Enclosing the natural occupation numbers of tetrathiafulvalene

Tetrathiafulvalene, C₆H₄S₄, has the SMILES C1=CSC(=C2SC=CS2)S1, whose order numbers its heavy atoms. It is held planar, with these (y, z) in Å and their images under y → −y and z → −z: C1 (0.67, −3.15), S3 (−1.46, −1.62), C4 (0, −0.67). Hydrogens lie on the outer bisectors, with C–H = 1.09 Å. Ĥ is the Coulomb Hamiltonian of 14 π electrons (90 more are frozen) in 10 orbitals: π₁² π₂² π₃² π₄² π₅² π₆² π₇² of Hartree–Fock (RHF) in 6-31G, and the 3 virtual π combinations closest to the STO-3G space. Its rounded integrals define a finite-basis problem, not the continuum one. Energies are in mEh, with totals counted from E(RHF) = −1819.230 Eh. The Fock levels are π₁ −581 (21% each on C4 and C5), π₂ −528, π₃ −438 (17% each on C4 and C5), π₄ −418, π₅ −401, π₆ −338, π₇ −245, π₈ 240 (42% each on C4 and C5), π₉ 243 and π₁₀ 244. Percentages are uncertified weights of orbitals on atoms and, below, of vectors in excitations i → a of the RHF determinant (only the largest are listed).

ψ is the lowest of 1280 ¹Ag states (in D₂h), and n₁ ≥ … ≥ n₁₀ are the eigenvalues of its spin-summed one-electron density matrix. Given sharp floors L under its energy and β under the next level, bound them from the energies E and occupations of trial states φ: configuration interaction truncated by excitation rank. Bounds are rounded outwards. Widths are taken from the printed bounds; other table entries, intermediate steps and diagnostics use unrounded values.

As an exception, sums of occupations come from their rounded bounds. The margin (±) from Weyl's inequality is rounded up.

The second ¹Ag level (12% π₆ π₇ → π₉ π₁₀), rounded down, is β = 305. A verified Cholesky factorization of Ĥ − β plus a rank-one term proves that only ψ lies below it (this step needs the whole matrix, and is not timed below). A converged Temple bound gives L ≈ −84.547. By Eckart, the angle between φ and ψ has sin²θ ≤ (E − L)/(β − L). Half of any orbital's occupation is a probability, sin²α, and no measurement separates two states by more than their angle, so α moves by at most θ. By min–max this holds for each n_k.

CISD lies 5.7274 above L, so θ ≤ arcsin √(5.7274/389.547) ≈ 0.1216. Its n₈ = 0.0633 has α = 0.1788, so ψ's lies between 2 sin²(0.1788 − θ) and 2 sin²(0.1788 + θ), in [0.006, 0.176]. Its n₇ = 1.9318 has α = 1.3851, so ψ's lies between 2 sin²(1.3851 − θ) and 2 sin²(1.3851 + θ), in [1.817, 1.992]. Weyl's inequality with the trace distance gives only n₈ = 0.0633 ± 0.243, which does not even prove it positive. The last column divides by the uncertified true n₈ = 0.0781.
φ | dimension | ms to find φ | E − L | θ ≤ | true θ (uncertified) | n₇ of φ | of ψ | n₈ of φ | of ψ | width/n₈
RHF | 1 | <0.1 | 84.5 | 0.485 | 0.34 | 2 | [1.565, 2] | 0 | [0, 0.435] | 5.6
CISD | 72 | 0.6 | 5.73 | 0.122 | 0.070 | 1.9318 | [1.817, 1.992] | 0.0633 | [0.006, 0.176] | 2.2
CISDT | 302 | 5 | 5.57 | 0.120 | 0.069 | 1.9314 | [1.818, 1.992] | 0.0638 | [0.007, 0.175] | 2.2
CISDTQ | 779 | 49 | 0.121 | 0.0177 | 0.0079 | 1.9166 | [1.901, 1.931] | 0.0775 | [0.064, 0.092] | 0.36
CISDTQ5 | 1141 | 160 | 0.111 | 0.0169 | 0.0075 | 1.9165 | [1.902, 1.930] | 0.0776 | [0.065, 0.092] | 0.35

With CISDTQ5's θ ≤ 0.0169:
occupation | φ's natural orbital | in φ | α | in ψ
n₁ | 73% π₁ | 1.9994 | 1.5541 | [1.9977, 2]
n₂ | 100% π₄ | 1.9986 | 1.5441 | [1.9962, 1.9999]
n₃ | 69% π₂ | 1.9983 | 1.5419 | [1.9958, 1.9998]
n₄ | 100% π₅ | 1.9981 | 1.5397 | [1.9954, 1.9996]
n₅ | 96% π₃ | 1.9335 | 1.3874 | [1.920, 1.946]
n₆ | 69% π₆ | 1.9248 | 1.3757 | [1.911, 1.938]
n₇ | 71% π₇ | 1.9165 | 1.3651 | [1.902, 1.930]
n₈ | 100% π₈ | 0.0776 | 0.1982 | [0.065, 0.092]
n₉ | 100% π₉ | 0.0769 | 0.1974 | [0.064, 0.091]
n₁₀ | 100% π₁₀ | 0.0763 | 0.1966 | [0.063, 0.090]

The weak occupations, from n₈ on, add up to [0.192, 0.273], while 14 less the others gives [0.186, 0.282]. Between 0.02 and 1.98, a common rule for choosing active orbitals, lie n₅ to n₁₀, and provably no others. Lowering L by 0.1 would widen n₈ to [0.060, 0.097], by 1 to [0.041, 0.124] and by 10 to [0.002, 0.246].